Bose–Hubbard model on the two-leg ladder at filling 1

Each site of the infinite two-leg ladder holds any number of bosons, n = b†b. A site has 2 leg bonds and 1 rung bond.
H = −Σ_leg K_ij − ½ Σ_rung K_ij + Σ u_i, with K_ij = b_i†b_j + h.c. and u = 3n(n − 1).
Bound e, the lowest energy per site at mean density ⟨n⟩ = 1.

Bounds and percentage ranges are rounded outwards (lower ends down, upper ends up). Gaps and other percentages come from the printed numbers.

Anderson's bound writes H as a sum of overlapping cluster Hamiltonians h, each at least its lowest level. Single bonds need no chemical potential here. Each h conserves N = Σ n, so small N can be diagonalized (levels at or near the minimum are rounded down, to certified floors). For the tail of large N, h is bounded by a sum of one-site floors, since ±K_ij ≤ n_i + n_j.
A leg bond has h = −K₁₂ + 0.4(u₁ + u₂). On |1, 1⟩, |2, 0⟩ (symmetrized) it is [0, −2; −2, 2.4]. For N = 0…2 the lowest levels are 0, −1, −1.1324. For whole n the floor is 1.2n² − 2.2n ≥ n − 2 on each end, so h ≥ N − 4, which is at least −1 from N = 3 on.
A rung bond has 1/2 times the h of a leg bond.
So e ≥ −1.1324 + 1/2 × (−0.5662) ≥ −1.416.

For the star of bonds around a site, let h be 0.64u − 1.05n at the centre, plus the mean of 0.33u − 0.21n − K over its 2 leg neighbours, plus 0.03u + 0.12n − 0.25K for its rung neighbour. For N = 0…8 the lowest levels are 0, −1.459, −1.97, −2.197, −2.2035, −2.06, −1.781, −1.369, −0.827. For whole n the floor is 1.92n² − 4.22n ≥ 0.6n − 2.9 on the centre, 0.495n² − 1.1n ≥ 0.6n − 1.42 on each of 2 tips and 0.09n² − 0.22n ≥ 0.6n − 1.85 on one tip, so h ≥ 0.6N − 7.59, which is at least −2.19 from N = 9 on. The stars add up to H with u replaced by u − 1.14n, so e ≥ 1.14 − 2.2035 ≥ −1.064.

Trial states bound e from above. The best Gutzwiller product of one-site states that was found has probabilities P(0), P(1), … ≈ 0.174, 0.659, 0.159, 0.008, <0.001, … with |⟨b⟩| = 0.86. From its unrounded amplitudes, on-site energy 1.0945 and hopping −1.8437 give e ≤ −0.749. Products of clusters of 2 sites, holding 1/2 of the leg bonds, give −0.795. Matrix-product states of bond dimension 2, 4, 8 and 12 give −0.824, −0.876, −0.893 and −0.895.

In the table, a cluster's bonds first have equal weights within a class, each with its share of its ends. Then each u, n and bond gets its own weight. The chemical potential is optimized for every entry. Sectors up to the listed N are certified one by one, on symmetric states, which hold the lowest level by Perron–Frobenius. A double star is a bond and every bond that touches it. 'With all neighbours' adds every adjacent site, and all bonds among them. A ball of radius 2 has the sites within two steps of one, and their bonds. Gaps from the reweighted bounds to −0.895 are relative to T = 1.87, the size of the hopping energy in the matrix-product state.
clusters | sites | N ≤ | states in the largest sector | e ≥ (equal) | e ≥ (reweighted) | gap | seconds
bonds | 2, 2 | 24 | 13 | −1.416 | −1.416 | 28% | 0.2
stars | 4 | 8 | 95 | −1.085 | −1.064 | 9.0% | 0.2
4-rings | 4 | 8 | 45 | −1.165 | −1.165 | 14% | 0.09
double stars | 6, 6 | 13 | 4284 | −1.027 | −0.989 | 5.0% | 3
two 4-rings on one bond | 6 | 11 | 1120 | −1.022 | −1.002 | 5.7% | 0.6
bonds with all neighbours | 6, 6 | 13 | 4284 | −1.024 | −0.989 | 5.0% | 3
balls of radius 2 | 8 | 17 | 173547 | −0.978 | −0.954 | 3.2% | 240
4-rings with all neighbours | 8 | 17 | 86526 | −0.978 | −0.954 | 3.2% | 49

Once averaged over the lattice's symmetries, a state has the same ⟨n⟩, ⟨u⟩ and ⟨K⟩ throughout each class, and reweighting exploits that. The optimum of the equally weighted 4-rings with all neighbours has these uncertified averages:
part | averages | its best share of the class's u or K
α: 4 sites of degree 3 | ⟨n⟩ = 1.00, ⟨u⟩ = 0.935 | 0.86
β: 4 sites of degree 2 | ⟨n⟩ = 1.00, ⟨u⟩ = 0.848 | 0.14
2 leg bonds α–α | ⟨K⟩ = 1.49 | 0.49
2 rung bonds α–α | ⟨K⟩ = 1.31 | 1.00
4 leg bonds α–β | ⟨K⟩ = 1.57 | 0.51
2 rung bonds β–β | ⟨K⟩ = 1.38 | <0.01
After reweighting, ⟨u⟩ = 0.936 on sites, ⟨K⟩ = 1.54 on leg bonds and ⟨K⟩ = 1.38 to 1.42 on rung bonds. Leaving the weights of n, of u or of the bonds unoptimized gives −0.966, −0.976 or −0.977. With all weights free, also making equivalent sites agree on every P(n) up to n = 4 adds nothing visible. At the reweighted optimum (−0.954) the 8-site cluster has N = 8, and P(n) ≈ 0.151, 0.702, 0.142, 0.005, <0.001, … on a site of degree 3, against 0.156, 0.693, 0.146, 0.005, <0.001, … in the matrix-product state. Thus −0.954 ≤ e ≤ −0.895, and the Gutzwiller bound is too high by 7.8% to 11% of T.

With the hopping scaled by s, using reweighted bonds with all neighbours:
s | e ≥ | Gutzwiller e ≤ | its largest |⟨b⟩|
1/4 | −0.051 | 0.000 | 0
1/2 | −0.225 | −0.032 | 0.52
3/4 | −0.550 | −0.324 | 0.78
5/4 | −1.489 | −1.233 | 0.90
3/2 | −2.024 | −1.752 | 0.92
2 | −3.147 | −2.849 | 0.95
As e is concave in s, the true hopping energy at s = 1 is at least (−3.147 + 0.895)/1 = −2.252 and at most (−0.895 + 0.55)/0.25 = −1.38.